Landau levels with both Rashba and Dresselhaus coupling

An electron in the continuum plane has H = ½π² + 0.2(σ_xπ_y − σ_yπ_x) + 0.8(σ_xπ_x − σ_yπ_y) − 0.05σ_z, with π = p + 0.25(−y, x) for a field B = 0.5, Pauli matrices σ and ħ = m = e = 1. With n the Landau index, the parity (−1)ⁿσ_z is conserved. Enclose E, the lowest Landau level of parity +1.

Bounds, including intermediate ones, are rounded outwards (lower ones down, upper ones up). Relative gaps and percentages come from the printed numbers.

The state (n, σ_z) has energy ½(n + ½) − 0.05σ_z. The Rashba term joins (n, ↑) to (n + 1, ↓), with the squared element 2·0.5·0.2²(n + 1) = 0.04(n + 1). The Dresselhaus term joins (n, ↓) to (n + 1, ↑), with 0.64(n + 1). The sector is a chain with energies aᵢ and bonds bᵢ from i to i + 1:
i | n, spin | aᵢ | bᵢ²
0 | 0, ↑ | 0.2 | 0.04
1 | 1, ↓ | 0.8 | 1.28
2 | 2, ↑ | 1.2 | 0.12
3 | 3, ↓ | 1.8 | 2.56
4 | 4, ↑ | 2.2 | 0.2
5 | 5, ↓ | 2.8 | 3.84
6 | 6, ↑ | 3.2 | 0.28
7 | 7, ↓ | 3.8 | 5.12
8 | 8, ↑ | 4.2 | 0.36
9 | 9, ↓ | 4.8 | 6.4

Completing the square on the lowering operator leaves 0.25 − 0.05 − 0.08 = 0.12 for ↑ and 0.25 + 0.05 − 1.28 = −0.98 for ↓, so H ≥ −0.98.

Cutting the chain gives upper bounds. For lower bounds, Cauchy–Schwarz trades each bond b of the tail for shifts −w and −b²/w of its two sites. If the tail then stays above ε, there are at most as many levels below ε as negative pivots dᵢ = aᵢ − ε − bᵢ²/dᵢ₊₁.

Keep 4 sites, with w alternating between 1.3 and 0.12 from b₃ on. Site 4 becomes 2.2 − 0.12 − 2.56/1.3 ≥ 0.110, and site 5 becomes 2.8 − 1.3 − 0.2/0.12 ≥ −0.167. Every two sites these rise by 0.015 and 0.33. At ε = −0.265:
  d₃ = 2.065 − 1.3 ≈ 0.765
  d₂ = 1.465 − 0.12/0.765 ≈ 1.30814
  d₁ = 1.065 − 1.28/1.30814 ≈ 0.08651
  d₀ = 0.465 − 0.04/0.08651 ≈ 0.0026
With no negative pivots, E ≥ −0.265. The plain cut at ε = −0.228 has
  d₃ = 2.028
  d₂ = 1.428 − 0.12/2.028 ≈ 1.3688
  d₁ = 1.028 − 1.28/1.3688 ≈ 0.0929
  d₀ = 0.428 − 0.04/0.0929 ≈ −0.0026
With one negative pivot, E ≤ −0.228.

Keep 8 sites, with w alternating between 1.3 and 0.096 from b₇ on. Site 8 becomes 4.2 − 0.096 − 5.12/1.3 ≥ 0.165538, and site 9 becomes 4.8 − 1.3 − 0.36/0.096 ≥ −0.250000. Every two sites these rise by 0.015 and 0.17. At ε = −0.252464:
  d₇ = 4.052464 − 1.3 ≈ 2.75246
  d₆ = 3.452464 − 0.28/2.75246 ≈ 3.350737
  d₅ = 3.052464 − 3.84/3.350737 ≈ 1.906447
  d₄ = 2.452464 − 0.2/1.906447 ≈ 2.3475568
  d₃ = 2.052464 − 2.56/2.3475568 ≈ 0.9619686
  d₂ = 1.452464 − 0.12/0.9619686 ≈ 1.3277198
  d₁ = 1.052464 − 1.28/1.3277198 ≈ 0.08840517
  d₀ = 0.452464 − 0.04/0.08840517 ≈ 0.0000018
With no negative pivots, E ≥ −0.252464. The plain cut at ε = −0.252451 has
  d₇ = 4.052451
  d₆ = 3.452451 − 0.28/4.05245 ≈ 3.383357
  d₅ = 3.052451 − 3.84/3.383357 ≈ 1.9174836
  d₄ = 2.452451 − 0.2/1.9174836 ≈ 2.34814763
  d₃ = 2.052451 − 2.56/2.34814763 ≈ 0.96222994
  d₂ = 1.452451 − 0.12/0.96222994 ≈ 1.327740684
  d₁ = 1.052451 − 1.28/1.327740684 ≈ 0.088407331
  d₀ = 0.452451 − 0.04/0.088407331 ≈ −0.00000017
With one negative pivot, E ≤ −0.252451.

In exact arithmetic, with gaps relative to the cyclotron energy 0.5:
sites | first w | lower | upper | relative gap | seconds
1 | 0.74 | −0.56 | 0.21 | 1.5 | 0.02
2 | 1.3 | −0.56 | 0.14 | 1.4 | 0.03
3 | 0.16 | −0.266 | −0.207 | 0.12 | 0.04
4 | 1.3 | −0.265 | −0.228 | 0.074 | 0.03
5 | 0.12 | −0.2528 | −0.2504 | 0.0048 | 0.03
6 | 1.3 | −0.2527 | −0.2516 | 0.0022 | 0.03
8 | 1.3 | −0.252464 | −0.252451 | 2.6e-5 | 0.03
10 | 1.3 | −0.252462077 | −0.252461987 | 1.8e-7 | 0.04
12 | 1.3 | −0.25246206720 | −0.25246206680 | 8.0e-10 | 0.04

The eigenstate's weights on sites 0 to 7 are about 0.0947, 0.4848, 0.3520, 0.0456, 0.0212, 0.0012, 4.0e-4 and 1.3e-5 (uncertified). They give ⟨σ_z⟩ ≈ −0.063. Second-order perturbation theory from site 0 gives 0.2 − 0.04/0.6 ≈ 0.133, which is above the best upper bound by 77% of 0.5.

The first three levels of each parity:
parity | level | lower | upper
+1 | 1 | −0.25247 | −0.25246
+1 | 2 | 0.21268 | 0.21269
+1 | 3 | 0.36031 | 0.36032
−1 | 1 | −0.37012 | −0.37010
−1 | 2 | 0.05049 | 0.05050
−1 | 3 | 0.64204 | 0.64205
The ground level has parity −1, and the first gap lies between 0.11763 and 0.11766, against 0.1 without spin–orbit coupling.